A renormalized lower bound for the spin-½ compass–Heisenberg J₁–J₂ chain

Each site n ∈ ℤ has a spin Sₙ of length ½ (ħ = 1), and

H = Σₙ [Sₙ·Sₙ₊₁ + 2 (SˣₙSˣₙ₊₁ + SᶻₙSᶻₙ₊₂) − Sₙ·Sₙ₊₂].

Bound the ground-state energy per site, e, by consistent marginals that a matrix-product tensor compresses.

Bounds are rounded outwards (lower ones down, upper ones up). Gaps come from the printed numbers.

Turning every second spin by π about y makes the summand −3 SˣₙSˣₙ₊₁ + SʸₙSʸₙ₊₁ − SᶻₙSᶻₙ₊₁ − SˣₙSˣₙ₊₂ − SʸₙSʸₙ₊₂ + SᶻₙSᶻₙ₊₂, and all below is in that frame. Take the matrix-product state with A(↑) = [[6, −2], [−2, −3]] and A(↓) = [[6, 2], [2, −3]]. On the entries 11, 12, 22 of a symmetric M, its transfer map M → ΣAMAᵀ is [[72, 0, 8], [0, −28, 0], [8, 0, 18]], with leading eigenvalue 45 + √793 ≈ 73.16. Contracting with the fixed point [[0.873, 0], [0, 0.127]] (shown rounded) on both sides gives ⟨SˣₙSˣₙ₊₁⟩ = 0.23089, ⟨SʸₙSʸₙ₊₁⟩ = −0.06062, ⟨SᶻₙSᶻₙ₊₁⟩ = 0.04533, ⟨SˣₙSˣₙ₊₂⟩ = 0.22243, ⟨SʸₙSʸₙ₊₂⟩ = 0.03646 and ⟨SᶻₙSᶻₙ₊₂⟩ = −0.01735, so e ≤ −1.0748. Bond dimension χ = 32 gives e ≤ −1.08671. The best product state found has −1.00000, which puts the correlation energy at about 0.08671. Gaps to −1.08671, in brackets below, are fractions of that.

Minimizing the energy over density matrices of a window whose left and right marginals agree gives e ≥ −1.230 on 3 sites (165%), −1.230 on 4 (165%), −1.114 on 5 (31%), −1.114 on 6 (31%), −1.0960 on 7 (11%) and −1.0960 on 8 (11%), the last in 13 s.

Beyond six sites, keep only ω = (1⊗W⊗1)ρ(1⊗W⊗1)ᵀ, of side 4χ², where W sends the inner spins to the product of their matrices: ↑↑ → [[40, −6], [−6, 13]], ↑↓ → [[32, 18], [−18, 5]], ↓↑ → [[32, −18], [18, 5]], ↓↓ → [[40, 6], [6, 13]], and so on. If R and L multiply in one more spin's matrix on the right and on the left, the next length's ω′ ⪰ 0 has tr_right ω′ = (1⊗R)ω(1⊗R)ᵀ and tr_left ω′ = (L⊗1)ω(L⊗1)ᵀ. The state is also averaged over the rotation by π about z and the rotation by π about x, which the six-site ρ must respect. The true state meets all these conditions whatever the tensor, so each entry below is a lower bound on e. A column ends when it stalls, closes the gap or grows costly.

sites | side of ρ | the tensor above | a χ = 3 tensor with energy −1.0836 | a χ = 4 tensor with energy −1.08659
8 | 256 | −1.098 (13%), 0.3 s | −1.0960 (11%), 0.6 s | −1.0960 (11%), 3 s
12 | 4096 | −1.0936 (7.9%), 0.4 s | −1.0912 (5.2%), 2 s | −1.0882 (1.7%), 14 s
16 | 65536 | −1.0932 (7.5%), 0.5 s | −1.0910 (4.9%), 2 s | −1.08723 (0.60%), 25 s
24 | 2²⁴ | −1.0932 (7.5%), 1 s | −1.0910 (4.9%), 6 s | −1.08711 (0.46%), 50 s

Compression leaves a gap of 0.00040 at best in this table, 23 times smaller than the 0.00929 of eight full sites. A random χ = 2 tensor gives −1.0933 (7.6%) on 12 sites, which beats the tensor above there. Altogether −1.08711 ≤ e ≤ −1.08671. The lower bound comes from the table's entry for 24 sites and χ = 4, and the upper from the state with χ = 32, by separate certificates that are not printed.

uncertified mean, in the turned frame | optimum on 24 sites, χ = 4 | a trial state of large χ
SˣₙSˣₙ₊₁ | 0.2286 | 0.2291
SʸₙSʸₙ₊₁ | −0.0587 | −0.0580
SᶻₙSᶻₙ₊₁ | 0.0432 | 0.0428
SˣₙSˣₙ₊₂ | 0.2234 | 0.2239
SʸₙSʸₙ₊₂ | 0.0437 | 0.0430
SᶻₙSᶻₙ₊₂ | −0.0322 | −0.0317